The transverse-field Ising model on a 9-site fragment of the face-centred cubic lattice, at Γ = 1.5

With Pauli matrices on 9 sites, H = C − Γ Σ Xᵢ and C = Σ J ZᵢZⱼ over 16 bonds:
J = 1 on 1–4, 1–5, 1–7, 2–3, 2–5, 2–6, 3–5, 3–6, 3–9, 4–7, 4–8, 5–7, 5–8, 5–9, 6–9, 7–8
Bound the lowest energy E₀.

Bounds are rounded outwards (lower ones down, upper ones up), and the values g(b) are rounded down before they are summed. Errors come from the printed bounds.

C is least, −8, in 8 configurations, such as {4,5,6} down, which frustrates 1–7, 2–3, 3–9, 7–8. So −8 − 9×1.5 = −21.5 ≤ E₀ ≤ −13.5, the energy with every X = 1. Give each site half of its bonds' energy, of size at most ½Σ|J|. Xᵢ anticommutes with that, so E₀ ≥ −6×√(1.5² + 1.5²) − 2×√(1.5² + 2²) − √(1.5² + 3²) ≥ −21.083. That ignores frustration. Sharing out only 0.45C, and bounding the rest by C's minimum, E₀ ≥ −0.55×8 − 6×√(1.5² + 0.675²) − 2×√(1.5² + 0.9²) − √(1.5² + 1.35²) ≥ −19.786.

No off-diagonal element is positive, so E₀ ≥ min Hψ/ψ over configurations, for any ψ > 0 (Barta). Take ψ = r^(C/2) with r = 0.782. If flipping site i raises C by 2bᵢ, then Hψ/ψ = Σ g(bᵢ) with g(b) = −b/2 − 1.5×0.782ᵇ, which is at least −3.344 at b = 6, −2.561 at 4, −2.218 at 3, −1.918 at 2, −1.673 at 1, −1.5 at 0, −1.419 at −1, −1.453 at −2, −1.637 at −3, −2.012 at −4, −3.56 at −6. The worst configuration at each value of C:
C | configurations | down spins of the worst | Hψ/ψ
−8 | 8 | {4,5,6} | g(6) + 2g(3) + 4g(1) + 2g(0) ≥ −17.472
−6 | 32 | {3,4,5} | g(4) + g(3) + g(2) + 4g(1) + g(0) + g(−1) ≥ −16.308
−4 | 72 | {1,3,8} | g(4) + 2g(3) + g(1) + 2g(0) + 3g(−1) ≥ −15.927
−2 | 112 | {4,5} | g(6) + g(3) + 2g(1) + g(0) + 2g(−1) + g(−2) + g(−3) ≥ −16.336
0 | 114 | {3,4,6} | g(3) + g(2) + 3g(1) + 2g(−1) + g(−2) + g(−4) ≥ −15.458
2 | 80 | {3,4} | g(4) + g(3) + 5g(−1) + g(−2) + g(−4) ≥ −15.339
4 | 40 | {4,6} | 2g(3) + 4g(−1) + 2g(−2) + g(−6) ≥ −16.578
6 | 16 | {3,6} | g(2) + 3g(1) + 3g(−3) + 2g(−4) ≥ −15.872
8 | 20 | {3} | g(4) + 3g(−1) + 3g(−3) + 2g(−4) ≥ −15.753
10 | 16 | {4} | g(3) + 2g(−1) + g(−2) + 3g(−3) + g(−4) + g(−6) ≥ −16.992
16 | 2 | {} | 6g(−3) + 2g(−4) + g(−6) ≥ −17.406
So Barta's bound is E₀ ≥ −17.472.

The eigenvector certifies −15.58476 ≤ E₀ ≤ −15.58475. It has mean X ≈ 0.86, and weight ≈ 0.19 on the 8 minima of C. Optimized Barta and Rayleigh bounds, with sizes counted after symmetry, and errors from that upper end relative to the 2.08475 that it gains below −13.5:
  log ψ ∝ C (1 parameter): −17.465 (90%) and −15.455 (6.2%)
  a weight per bond (5 parameters): −16.782 (57%) and −15.496 (4.3%)
  + ZᵢZⱼ at distance 2 (10 parameters): −15.935 (17%) and −15.574 (0.52%)
  + all ZᵢZⱼ (13 parameters): −15.831 (12%) and −15.5808 (0.19%)
  + any function of each bᵢ (21 parameters): −15.682 (4.7%) and −15.5836 (0.055%)
Minimizing ⟨H⟩ subject only to ⟨O†O⟩ ≥ 0 needs no enumeration. It gives −15.826 (12%; 43 moments) with O spanned by 1 and single Paulis, −15.826 (12%; 87 moments) with bond ZZ too and −15.5927 (0.38%; 480 moments, 0.5 s) with all bond strings.

The two simple lower bounds at other fields, each retuned, with wC shared out among the sites and the rest bounded by C's minimum:
Γ | w | anticommutation ≥ | r | Barta ≥ | E₀ ≤
0.25 | 0.1 | −9.99 | 0.55 | −9.15 | −8.62
1 | 0.3 | −15.86 | 0.726 | −13.82 | −12.04
3 | 0.95 | −31.57 | 0.866 | −29.56 | −28.11
10 | 1 | −91.51 | 0.953 | −90.93 | −90.37